Barta bounds for the 2sσ level of NaLi¹³⁺ at R = 0.25

An electron in ℝ³ has H = −½Δ − 11/r_A − 3/r_B in atomic units, with A and B fixed 0.25 apart. With ξ = (r_A+r_B)/0.25 and η = (r_B−r_A)/0.25, 2sσ is f(ξ)g(η), where f has one node and g has no node. We enclose its energy E without any integral.

Bounds are rounded outwards (lower ones down, upper ones up). Gaps come from the printed bounds.

For E = −32p², 2r_Ar_B(H−E) acts on fg as the sum of
X = −(ξ²−1)∂² − 2ξ∂ + p²(ξ²−1) − 3.5ξ and Y = −(1−η²)∂² + 2η∂ + p²(1−η²) − 2η.
X's second eigenvalue α and Y's lowest β grow with p and cancel at 2sσ, so α + β ≥ 0 at some p proves E ≥ −32p². Barta's inequality, applied between the nodes, keeps them within the ranges of Xf/f and Yg/g for trial functions with the right numbers of nodes. These ratios have poles unless Xf and Yg vanish at the nodes.

From below, take p = 0.807, t = (ξ−1)/(ξ+1) in [0,1), and f = (ξ+1)^(1.17) e^(−0.807ξ)h(t). Then Xf/f has the term (1.614×2.17 − 3.5)ξ ≥ 0.00238, and the rest is −3.0584 − 1.3689t − [t(1−t)²h″ + (1 − 2.888t − 1.34t²)h′]/h. Put h = (t−0.304)exp(∫v dt) with v ≈ 0.0061, which makes Xf vanish at 0.304. That makes the rest
0.2250 + 0.0092t − 0.0039t² − (4×10⁻⁵)t³,
which runs from 0.2250 at t = 0 to 0.2303 at 1. Adding the ξ term's 0.00238, α ≥ 0.227.
Put g = exp(∫v dη) with v = 0.94 − 0.04η. Then Yg/g = 0.6512 − 2η − 0.6512η² − (1−η²)(0.8436 − 0.0752η + 0.0016η²) + 2η(0.94 − 0.04η)
= −0.1924 − 0.0448η + 0.1108η² − 0.0752η³ + 0.0016η⁴,
whose turning and end values are 0.0400 at η = −1, −0.1979 at 0.28, −0.1948 at 0.72 and −0.2000 at 1. So β ≥ −0.200, α + β ≥ 0.027, and E ≥ −32(0.807)² ≥ −20.84. Here and below, coefficients are shown rounded, but each step and value uses the exact ones.

From above, take p = 0.8012, and f = (ξ+1)^(1.1842) e^(−0.8012ξ)h(t). Then Xf/f has the term (1.6024×2.1842 − 3.5)ξ ≤ −0.00003792, and the rest is −3.0818 − 1.4023t − [t(1−t)²h″ + (1 − 2.8364t − 1.3684t²)h′]/h. Put h = (t−0.30754)exp(∫v dt) with v = ℓ + (t−0.30754)(0.0005), where ℓ ≈ 0.0059 has the least degree that makes Xf vanish at 0.30754. That makes the rest
0.1641 + 0.0001t + 0.0006t² − 0.0008t³ − (5×10⁻⁶)t⁴ − (3×10⁻⁷)t⁵,
whose turning and end values are 0.1641 at t = 0, 0.1642 at 0.53 and 0.1640 at 1. Adding the ξ term's −0.00003792, α ≤ 0.165.
Put g = exp(∫v dη) with v = 0.9912 − 0.0919η. Then Yg/g = 0.6419 − 2η − 0.6419η² − (1−η²)(0.8906 − 0.1822η + 0.0084η²) + 2η(0.9912 − 0.0919η)
= −0.2487 + 0.1646η + 0.0564η² − 0.1822η³ + 0.0084η⁴,
whose turning and end values are −0.1662 at η = −1, −0.2943 at −0.45, −0.1661 at 0.68 and −0.2014 at 1. So β ≤ −0.166, α + β ≤ −0.001, and E ≤ −32(0.8012)² ≤ −20.54.

At p = 0.807, α's floor 0.227 becomes −0.24 with the node 0.304 at 0.294 and −0.01 with the node 0.304 at 0.314. At p = 0.807, β's floor −0.200 becomes −2.08 without the coefficient 0.94 and −0.248 without the coefficient −0.04. Without (ξ+1)^(1.17), Xf/f would fall like −1.886ξ and give no bound.

Tuning p, the nodes and the polynomials in the two exponents, of the listed degrees in t and η, gives these bounds on E. It starts from a fit to the finite-difference results below. The slack is how far the floors lie under α and β at the true p.
degrees | lower | upper | gap/(−E) | slack under α, β | time
1, 0 | −30.0 | −12.7 | 84% | 0.0005, 2 | 60 ms
1, 1 | −20.80 | −19.84 | 4.6% | 0.0005, 0.03 | 70 ms
2, 2 | −20.71 | −20.54 | 0.82% | 3×10⁻⁵, 0.009 | 90 ms
2, 3 | −20.675 | −20.642 | 0.16% | 3×10⁻⁵, 0.002 | 70 ms
3, 4 | −20.6677 | −20.6615 | 0.030% | 2×10⁻⁶, 0.0006 | 80 ms
4, 6 | −20.66542 | −20.66515 | 0.0013% | <10⁻⁶, 3×10⁻⁵ | 0.1 s
5, 8 | −20.665309 | −20.665297 | 5.8×10⁻⁵% | <10⁻⁶, 1×10⁻⁶ | 0.1 s

Finite differences, uncertified, give E ≈ −20.6653 and α = −β ≈ 0.1928, with f vanishing at t ≈ 0.306. At degree 2, the best Yg/g touches its floor at 0.25 (weight 0.62) and 1.00 (weight 0.38), the weights being the Lagrange multipliers of the search for the highest floor. As a distribution these have ⟨η⟩ = 0.54 and ⟨η²⟩ = 0.42, against the true 0.52 and 0.45.